An expectation value from energy bounds for a quartic potential on the line

(a) A particle on the line has H = −d²/dx² + V with V = 9x⁴ + |x|³/2 + x² (ħ²/2m = 1). E₀ is its lowest energy. Enclose ⟨x²⟩₀, the average in the eigenstate of energy E₀.
(b) As in (a), with V = 9x⁴ + 2|x|³ + x².
(c) As in (a), with V = 9x⁴ + 4|x|³ + x².

Bounds are rounded outwards (lower ones down, upper ones up). Gaps and percentages come from the rounded numbers as printed.

(a) The ground state has no node, so work among even states. By symmetry all formulas are written for x > 0.

If H + λO ≥ e, then E₀ + λ⟨O⟩₀ ≥ e. With an upper bound on E₀, each sign of λ bounds ⟨O⟩₀ from one side. Here O = x². The state ψ = e^(−a²x²/2) has ⟨xⁿ⁺²⟩/⟨xⁿ⟩ = (n + 1)/(2a²) and ⟨x⟩ = 1/(√π·a), and kinetic energy a²/2. So ⟨H⟩ = a²/2 + 27/(4a⁴) + 1/(2√π·a³) + 1/(2a²), which has a minimum near a = 1.78, and a = 7/4 gives E₀ ≤ 49/32 + 1728/2401 + 32/(343√π) + 8/49 < 2.467. That decimal is used below.

For real W(x), integrating ‖ψ′ + Wψ‖² by parts gives H = A†A + U, with A = d/dx + W and U = V + W′ − W² (W(0) = 0 leaves no boundary term). As A†A ≥ 0, H ≥ inf U, and a number lies under U if the difference can be written with no negative term.

With λ = 9, V becomes 9x⁴ + x³/2 + 10x². For W = 7x²/10 + 71x/20,
  W′ = 7x/5 + 71/20 and W² = 49x⁴/100 + 497x³/100 + 5041x²/400
  U = 851x⁴/100 − 447x³/100 − 1041x²/400 + 7x/5 + 71/20
  U − 71/20 = x(x − 1/2)²(851x/100 + 279/200) + (529/200)x(x − 29/46)² ≥ 0
so H + 9O ≥ 71/20 = 3.55. Hence ⟨O⟩₀ ≥ (71/20 − 2.467)/9 = 361/3000 > 0.120.

With λ = −9, V becomes 9x⁴ + x³/2 − 8x². For W = 2x²,
  W′ = 4x and W² = 4x⁴
  U = 5x⁴ + x³/2 − 8x² + 4x
  U = x(x − 2/3)²(5x + 103/15) + (3/10)x(x − 16/9)² ≥ 0
so H − 9O ≥ 0. Hence ⟨O⟩₀ ≤ (−2.467)/(−9) = 2467/9000 < 0.275.

So 0.120 ≤ ⟨x²⟩₀ ≤ 0.275, a gap of 72% of the observable's standard deviation (0.215). Numerically (uncertified) ⟨x²⟩₀ ≈ 0.1638. On the same scale the lower bound misses it by 20%, and the upper by 52%.

(b) The state ψ = e^(−a²x²/2) has ⟨xⁿ⁺²⟩/⟨xⁿ⟩ = (n + 1)/(2a²) and ⟨x⟩ = 1/(√π·a), and kinetic energy a²/2. So ⟨H⟩ = a²/2 + 27/(4a⁴) + 2/(√π·a³) + 1/(2a²), which has a minimum near a = 1.82, and a = 7/4 gives E₀ ≤ 49/32 + 1728/2401 + 128/(343√π) + 8/49 < 2.625. That decimal is used below.

With λ = 10, V becomes 9x⁴ + 2x³ + 11x². For W = 3x²/5 + 19x/5,
  W′ = 6x/5 + 19/5 and W² = 9x⁴/25 + 114x³/25 + 361x²/25
  U = 216x⁴/25 − 64x³/25 − 86x²/25 + 6x/5 + 19/5
  U − 56/15 = (x − 1/2)²(216x²/25 + 88x/15 + 4/15) + 16x³/75 ≥ 0
so H + 10O ≥ 56/15 > 3.733. Hence ⟨O⟩₀ ≥ (56/15 − 2.625)/10 = 133/1200 > 0.110.

With λ = −5, V becomes 9x⁴ + 2x³ − 4x². For W = 7x²/5 + 7x/5,
  W′ = 14x/5 + 7/5 and W² = 49x⁴/25 + 98x³/25 + 49x²/25
  U = 176x⁴/25 − 48x³/25 − 149x²/25 + 14x/5 + 7/5
  U − 7/5 = 176x⁴/25 − 48x³/25 − 149x²/25 + 14x/5 = x(x − 2/3)²(176x/25 + 2063/480) + (507/160)x(x − 62/117)² ≥ 0
so H − 5O ≥ 7/5 = 1.4. Hence ⟨O⟩₀ ≤ (7/5 − 2.625)/(−5) = 49/200 = 0.245.

So 0.110 ≤ ⟨x²⟩₀ ≤ 0.245, a gap of 66% of the observable's standard deviation (0.205). Numerically (uncertified) ⟨x²⟩₀ ≈ 0.1557. On the same scale the lower bound misses it by 22%, and the upper by 44%.

(c) The state ψ = e^(−a²x²/2) has ⟨xⁿ⁺²⟩/⟨xⁿ⟩ = (n + 1)/(2a²) and ⟨x⟩ = 1/(√π·a), and kinetic energy a²/2. So ⟨H⟩ = a²/2 + 27/(4a⁴) + 4/(√π·a³) + 1/(2a²), which has a minimum near a = 1.87, and a = 9/5 gives E₀ ≤ 81/50 + 625/972 + 500/(729√π) + 25/162 < 2.805. That decimal is used below.

With λ = 12, V becomes 9x⁴ + 4x³ + 13x². For W = 3x²/4 + 33x/8,
  W′ = 3x/2 + 33/8 and W² = 9x⁴/16 + 99x³/16 + 1089x²/64
  U = 135x⁴/16 − 35x³/16 − 257x²/64 + 3x/2 + 33/8
  U − 395/96 = (x − 1/2)²(135x²/16 + 37x/6 + 1/24) + x³/12 ≥ 0
so H + 12O ≥ 395/96 > 4.114. Hence ⟨O⟩₀ ≥ (395/96 − 2.805)/12 = 3143/28800 > 0.109.

With λ = −5, V becomes 9x⁴ + 4x³ − 4x². For W = 4x²/3 + 5x/3,
  W′ = 8x/3 + 5/3 and W² = 16x⁴/9 + 40x³/9 + 25x²/9
  U = 65x⁴/9 − 4x³/9 − 61x²/9 + 8x/3 + 5/3
  U − 1217/750 = 65x⁴/9 − 4x³/9 − 61x²/9 + 8x/3 + 11/250 = x(x − 3/5)²(65x/9 + 74/9) + (22/45)(x − 3/10)² ≥ 0
so H − 5O ≥ 1217/750 > 1.622. Hence ⟨O⟩₀ ≤ (1217/750 − 2.805)/(−5) = 3547/15000 < 0.237.

So 0.109 ≤ ⟨x²⟩₀ ≤ 0.237, a gap of 66% of the observable's standard deviation (0.194). Numerically (uncertified) ⟨x²⟩₀ ≈ 0.1467. On the same scale the lower bound misses it by 19%, and the upper by 47%.